Weighted clusters for the SU(4) Heisenberg model on a four-coordinated hexagonal net, J = (1, 0.5)

SU(4) spins, each with four colours, sit on an infinite four-coordinated hexagonal net. Its 3D cell has six sites (A1 to A6), and A4(0,0,1) is A4 shifted by (0,0,1) cells. Each cell's twelve bonds form two symmetry classes:
class 1, J₁ = 1: A1–A4, A1–A4(0,0,1), A2–A6, A2–A6(0,0,1), A3–A5, A3–A5(0,0,1) (making chains)
class 2, J₂ = 0.5: A1–A2, A1–A3, A2–A3, A4–A5(1,1,0), A4–A6(1,0,0), A5–A6(0,−1,0) (making triangles)
H = Σ J Pᵢⱼ counts each bond once. Pᵢⱼ swaps two sites' colours. Bound the ground-state energy per site, e.

Bounds are rounded outwards (lower ones down, upper ones up). Unless stated otherwise, gaps and percentages come from the printed numbers.

Let p₁, p₂ be the means of ⟨P⟩ over each class. Then e = p₁ + 0.5 p₂. The contents of Young diagrams with at most four rows show p₁ ≥ −1 on a bond and 2p₁ + 2p₂ ≥ −3 on a four-arm star (A1, A2, A3, A4, A4(0,0,1)). Multiplying by 0.5 and 0.25 and summing gives e ≥ −1.2500.

Any state bounds e from above. These repeat a unit along the given cell vectors, perhaps with commuting or disjoint gates on top, so that interval arithmetic can evaluate them on the infinite lattice.
optimized unit | repeated by | e ≤
six unentangled spins | (1,0,0) (0,1,0) (0,0,1) | 10⁻⁶
three 8-site clusters | (1,0,0) (0,1,0) (0,0,4) | −0.6340
three 8-site clusters joined by five 2-site gates | (1,0,0) (0,1,0) (0,0,4) | −0.6745

For Anderson's cluster bound, spread one cell's total couplings, 6 for p₁ and 3 for p₂, over the matching terms in a cluster, to make an operator W. Averaged over its symmetry copies, ⟨W⟩ = 6e in the ground state, so e ≥ λ/6 for its lowest eigenvalue λ. The weights can be tuned, and other terms added with weights that cancel over equivalent places, since neither changes that average. These are five of 30 clusters tried with tuned weights, each the best trade-off of bound and simplicity in its size range, except IV, picked as a weaker contrast:
I, A1 with its four neighbours: A1, A2, A3, A4, A4(0,0,1)
II, A1 with its four neighbours and two further sites: A1, A2, A3, A4, A4(0,0,1), A1(0,0,1), A1(0,0,−1)
III, a class-1 bond with its six neighbours: A1, A4, A1(0,0,−1), A4(0,0,1), A2, A3, A6(1,0,0), A5(1,1,0)
IV, a hexagon with two of its ten neighbours: A1, A2, A6, A2(0,0,−1), A1(0,0,−1), A4, A4(−1,0,0), A6(1,0,0)
V, a class-1 bond with its six neighbours and two further sites: A1, A4, A1(0,0,−1), A4(0,0,1), A1(0,0,1), A4(0,0,−1), A2, A3, A6(1,0,0), A5(1,1,0)

The table has certified lower bounds on e, with the number of free weights in brackets. The gap is from a row's best bound to the best trial state's energy, relative to 1.0495, that state's depth below the infinite-temperature energy 0.375.
cluster | sites | bonds by class | equal weights | tuned weights | added pair terms | added three-site terms | gap | seconds
I | 5 | 2+3 | −1.2638 | −1.1938 (1) | none free | none free | 49% | 0.2
II | 7 | 4+3 | −1.1535 | −1.0471 (2) | −1.0456 (3) | −1.0365 (5) | 34% | 0.7
III | 8 | 3+6 | −1.1908 | −1.0298 (2) | −0.9825 (3) | −0.9760 (5) | 29% | 0.8
IV | 8 | 4+4 | −1.2579 | −1.1510 (1) | −1.0790 (2) | −1.0783 (4) | 38% | 0.7
V | 10 | 5+6 | −1.1452 | −0.9851 (3) | −0.9448 (7) | not run | 26% | 8
On V, tuned weights close 34% of the gap from −1.1452 and added pair terms 8.6%. The 7 sites of II beat the 8 of IV by 0.0418.

Number the sites of V from 1 to 10. Each row's terms share its weight evenly.
for | terms | equal weight | mean in a ground state of that W | tuned weight
p₁ | 1–2 | 1.2 | −0.289 | 3.09
p₁ | 1–4, 2–3 | 2.4 | −0.784 | 2.17
p₁ | 3–6, 4–5 | 2.4 | −0.943 | 0.74
p₂ | 1–7, 1–8, 2–9, 2–10 | 2 | −0.690 | 3.08
p₂ | 7–8, 9–10 | 1 | −1.000 | −0.08
Equal weights let p₁ be −0.943 on 3–6 but −0.289 on the equivalent 1–2. Tuning gives these two terms the weights 0.37 and 3.1, and both means become −0.670 in a mixture of the tuned W's lowest states. For the Young diagrams [4,2,2,2], [3,3,2,2], [5,2,2,1], [6,2,1,1], [4,3,2,1], W's lowest levels are −5.9106, −5.9088, −5.8274, −5.8190, −5.7984, and no other sector goes below the least of them. With these rounded weights, interval Cholesky factorization proves W ≥ −5.9107, so e ≥ −0.9852. The table's −0.9851 comes from a separate certificate, with the weights tuned to seven decimals.

That optimum still tells apart operators that the lattice makes equivalent. Added terms equalize the sets (a), (b) and (c) in turn, each the best of up to four tried, using three of the four further free weights.
set | added terms | mean just before its turn | weight
(a) | P on 1–9, 1–10, 2–7, 2–8 | 0.190 | 0.55
(a) | P on 3–9, 3–10, 4–7, 4–8 | −0.573 | −0.55
(b) | P on 1–3, 2–4 | −0.131 | −0.27
(b) | P on 1–5, 2–6 | 0.030 | 0.27
(c) | P on 3–7, 3–8, 4–9, 4–10 | 0.301 | −0.05
(c) | P on 5–7, 5–8, 6–9, 6–10 | 0.442 | 0.05
The five earlier weights are now 2.56, 3.2, 0.24, 3.04, −0.04. With this rounding, W ≥ −5.6719, so e ≥ −0.9454, a gain of 0.0398. With unrounded weights, the three steps bring 87.6%, 11.5% and 0.9% of the gain. The table's −0.9448 comes from a separate certificate, with all seven free weights tuned to seven decimals.

The best lower bound is the table's entry for V with added pair terms, whose certificate isn't printed. So −0.9448 ≤ e ≤ −0.6745, which is 0.6745 to 0.9448 below the unentangled state's 0.
uncertified mean | optimum of cluster V | best trial state | difference × coefficient in e
p₁ | −0.6792 | −0.7795 | −0.1003
p₂ | −0.5311 | 0.2098 | 0.3705
The last column adds up to 0.2702, which differs from cluster V's gap of 0.2703 owing to rounding.

Retuning cluster III, without added terms, at other values of J₂ gives these bounds, beside its uncertified means:
J₂ | e ≥ | p₁ | p₂
−0.1 | −1.0281 | −1.00 | 0.31
0.1 | −0.9783 | −1.00 | 0.18
0.3 | −0.9594 | −0.95 | −0.04
0.7 | −1.1595 | −0.67 | −0.70
0.9 | −1.3070 | −0.62 | −0.77
1.3 | −1.6277 | −0.55 | −0.83
Used as a trial state at another J₂, the original ground state has energy e + (p₂)(J₂ − 0.5), which can't be below that row's bound. Since e ≤ −0.6745, J₂ = −0.1 gives p₂ ≤ (−1.0281 + 0.6745)/(−0.6) ≤ 0.590.